Temple–Kato bounds from the top down for a linear rotor in an axial field

(a) A linear rotor has H = L² + V with V = −(1/4) cos θ + (1/2) cos³θ, in units of its rotational constant. E₀ < E₁ < … are its levels with L_z = 2. Starting from a crude lower bound on E₂, enclose E₁ and then E₀.
(b) As in (a), with V = −cos θ + (1/2) cos³θ.
(c) As in (a), with V = −4 cos θ + (1/2) cos³θ.

Bounds are rounded outwards (lower ones down, upper ones up), and energy variances are rounded up. Gaps and percentages come from the rounded numbers as printed.

(a) Writing ψ = f(θ) sin²θ e^(2iϕ) turns H into −∇² + V on f, where ∇²f = f″ + 5f′ cot θ, with weight sin⁵θ, and V gains the constant 6. With c = cos θ ∈ [−1, 1] and the constant 6 included, V = c³/2 − c/4 + 6.

Without V, level n is n(n + 5). Since
  V − 23/4 = c³/2 − c/4 + 1/4 = (c + 1)[(1/4)(c − 1)² + c²/4] ≥ 0
min–max gives E₂ ≥ 14 + 23/4 = 79/4.

Write η for a state's mean energy and σ² for its variance. For χ = c, (H − 12)χ = c⁴/2 − c²/4. Averaging over the normalized measure, ⟨cⁿ⁺²⟩/⟨cⁿ⟩ = (n + 1)/(n + 7) and odd moments vanish, so ⟨c²⟩ = 1/7, ⟨c⁴⟩ = 1/21, ⟨c⁶⟩ = 5/231 and ⟨c⁸⟩ = 5/429. Then
  ‖χ‖² = ⟨c²⟩ = 1/7
  (χ, (H − 12)χ) = ⟨c⁵/2 − c³/4⟩ = 0
  ‖(H − 12)χ‖² = ⟨c⁸/4 − c⁶/4 + c⁴/16⟩ = 5/1716 − 5/924 + 1/336 = 23/48048
so η₁ = 12 and σ₁² = (23/48048)/(1/7) = 23/6864. As (H − E₁)(H − 79/4) ≥ 0, E₁ ≥ 12 − (23/6864)/(79/4 − 12) > 11.99956.

Now E₁ ≥ 59/5 serves in Temple's inequality for the lowest level. For f = 1, (H − 6)f = c³/2 − c/4. With the same moments,
  (f, (H − 6)f) = ⟨c³/2 − c/4⟩ = 0
  ‖(H − 6)f‖² = ⟨c⁶/4 − c⁴/4 + c²/16⟩ = 5/924 − 1/84 + 1/112 = 3/1232
so η = 6 and σ² = 3/1232. Thus E₀ ≥ 6 − (3/1232)/(59/5 − 6) > 5.99958.

Since E₀ ≤ 6, also (H − 6)(H − E₁) ≥ 0, and χ gives Kato's E₁ ≤ 12 + (23/6864)/(12 − 6) < 12.00056.

So 5.99958 ≤ E₀ ≤ 6.00000, a gap of 0.0067% of the height above the bottom of the well (6.25). Numerically (uncertified) E₀ ≈ 5.999775. On the same scale the lower bound misses it by 0.0031%, and the upper by 0.0036%. The interval 11.99956 ≤ E₁ ≤ 12.00056, around the numerical 12.000078, is 0.017% of the numerical spacing. Note that η₁ ≈ 12.000000 lies below E₁, so it is no upper bound.

(b) With c = cos θ ∈ [−1, 1] and the constant 6 included, V = c³/2 − c + 6.

Without V, level n is n(n + 5). Since
  V − 27/5 = c³/2 − c + 3/5 = (c − 4/5)²(c/2 + 4/5) + (11/125 − c/25) ≥ 0
min–max gives E₂ ≥ 14 + 27/5 = 97/5.

For χ = −1/30 + c + c²/10, (H − 12)χ = c⁵/20 + c⁴/2 − 7c³/60 − c²/5 + c/30. Averaging over the normalized measure, ⟨cⁿ⁺²⟩/⟨cⁿ⟩ = (n + 1)/(n + 7) and odd moments vanish, so ⟨c²⟩ = 1/7, ⟨c⁴⟩ = 1/21, ⟨c⁶⟩ = 5/231, ⟨c⁸⟩ = 5/429 and ⟨c¹⁰⟩ = 1/143. Then
  ‖χ‖² = ⟨c⁴/100 + c³/5 + 149c²/150 − c/15 + 1/900⟩ = 1/2100 + 149/1050 + 1/900 = 226/1575
  (χ, (H − 12)χ) = ⟨c⁷/200 + c⁶/10 + 73c⁵/150 − 23c⁴/150 − 347c³/1800 + c²/25 − c/900⟩ = 1/462 − 23/3150 + 1/175 = 2/3465
  ‖(H − 12)χ‖² = ⟨c¹⁰/400 + c⁹/20 + 143c⁸/600 − 41c⁷/300 − 659c⁶/3600 + 2c⁵/25 + 29c⁴/900 − c³/75 + c²/900⟩ = 1/57200 + 1/360 − 659/166320 + 29/18900 + 1/6300 = 79/150150
so η₁ = 12 + (2/3465)/(226/1575) = 14921/1243 and σ₁² = (79/150150)/(226/1575) − (5/1243)² < 0.00366. As (H − E₁)(H − 97/5) ≥ 0, E₁ ≥ 14921/1243 − 0.00366/(97/5 − 14921/1243) > 12.00352.

Now E₁ ≥ 12 serves in Temple's inequality for the lowest level. For f = 1 + c/8, (H − 6)f = c⁴/16 + c³/2 − c²/8 − c/4. With the same moments,
  ‖f‖² = ⟨c²/64 + c/4 + 1⟩ = 1/448 + 1 = 449/448
  (f, (H − 6)f) = ⟨c⁵/128 + c⁴/8 + 31c³/64 − 5c²/32 − c/4⟩ = 1/168 − 5/224 = −11/672
  ‖(H − 6)f‖² = ⟨c⁸/256 + c⁷/16 + 15c⁶/64 − 5c⁵/32 − 15c⁴/64 + c³/16 + c²/16⟩ = 5/109824 + 25/4928 − 5/448 + 1/112 = 317/109824
so η = 6 + (−11/672)/(449/448) = 8060/1347 and σ² = (317/109824)/(449/448) − (22/1347)² < 0.00262. Thus E₀ ≥ 8060/1347 − 0.00262/(12 − 8060/1347) > 5.98323.

Since E₀ ≤ 8060/1347, also (H − 8060/1347)(H − E₁) ≥ 0, and χ gives Kato's E₁ ≤ 14921/1243 + 0.00366/(14921/1243 − 8060/1347) < 12.00464.

So 5.98323 ≤ E₀ ≤ 5.98367, a gap of 0.0067% of the height above the bottom of the well (6.53). Numerically (uncertified) E₀ ≈ 5.983432. On the same scale the lower bound misses it by 0.0031%, and the upper by 0.0036%. The interval 12.00352 ≤ E₁ ≤ 12.00464, around the numerical 12.003838, is 0.019% of the numerical spacing.

(c) With c = cos θ ∈ [−1, 1] and the constant 6 included, V = c³/2 − 4c + 6.

Without V, level n is n(n + 5). Since
  V − 5/2 = c³/2 − 4c + 7/2 = (1 − c)[(1 − c)(c/2 + 1) + 5/2] ≥ 0
min–max gives E₂ ≥ 14 + 5/2 = 33/2.

For χ = −1/6 + c + c²/2, (H − 12)χ = c⁵/4 + c⁴/2 − 25c³/12 + 2c/3. Averaging over the normalized measure, ⟨cⁿ⁺²⟩/⟨cⁿ⟩ = (n + 1)/(n + 7) and odd moments vanish, so ⟨c²⟩ = 1/7, ⟨c⁴⟩ = 1/21, ⟨c⁶⟩ = 5/231, ⟨c⁸⟩ = 5/429 and ⟨c¹⁰⟩ = 1/143. Then
  ‖χ‖² = ⟨c⁴/4 + c³ + 5c²/6 − c/3 + 1/36⟩ = 1/84 + 5/42 + 1/36 = 10/63
  (χ, (H − 12)χ) = ⟨c⁷/8 + c⁶/2 − 7c⁵/12 − 13c⁴/6 + 49c³/72 + 2c²/3 − c/9⟩ = 5/462 − 13/126 + 2/21 = 2/693
  ‖(H − 12)χ‖² = ⟨c¹⁰/16 + c⁹/4 − 19c⁸/24 − 25c⁷/12 + 673c⁶/144 + 2c⁵/3 − 25c⁴/9 + 4c²/9⟩ = 1/2288 − 95/10296 + 3365/33264 − 25/189 + 4/63 = 425/18018
so η₁ = 12 + (2/693)/(10/63) = 661/55 and σ₁² = (425/18018)/(10/63) − (1/55)² < 0.149. As (H − E₁)(H − 33/2) ≥ 0, E₁ ≥ 661/55 − 0.149/(33/2 − 661/55) > 11.9849.

Now E₁ ≥ 47/4 serves in Temple's inequality for the lowest level. For f = 1 + 2c/3, (H − 6)f = c⁴/3 + c³/2 − 8c²/3. With the same moments,
  ‖f‖² = ⟨4c²/9 + 4c/3 + 1⟩ = 4/63 + 1 = 67/63
  (f, (H − 6)f) = ⟨2c⁵/9 + 2c⁴/3 − 23c³/18 − 8c²/3⟩ = 2/63 − 8/21 = −22/63
  ‖(H − 6)f‖² = ⟨c⁸/9 + c⁷/3 − 55c⁶/36 − 8c⁵/3 + 64c⁴/9⟩ = 5/3861 − 25/756 + 64/189 = 4739/15444
so η = 6 + (−22/63)/(67/63) = 380/67 and σ² = (4739/15444)/(67/63) − (22/67)² < 0.181. Thus E₀ ≥ 380/67 − 0.181/(47/4 − 380/67) > 5.6418.

Since E₀ ≤ 380/67, also (H − 380/67)(H − E₁) ≥ 0, and χ gives Kato's E₁ ≤ 661/55 + 0.149/(661/55 − 380/67) < 12.0417.

So 5.6418 ≤ E₀ ≤ 5.6717, a gap of 0.33% of the height above the bottom of the well (9.16). Numerically (uncertified) E₀ ≈ 5.65902. On the same scale the lower bound misses it by 0.19%, and the upper by 0.14%. The interval 11.9849 ≤ E₁ ≤ 12.0417, around the numerical 12.01086, is 0.89% of the numerical spacing.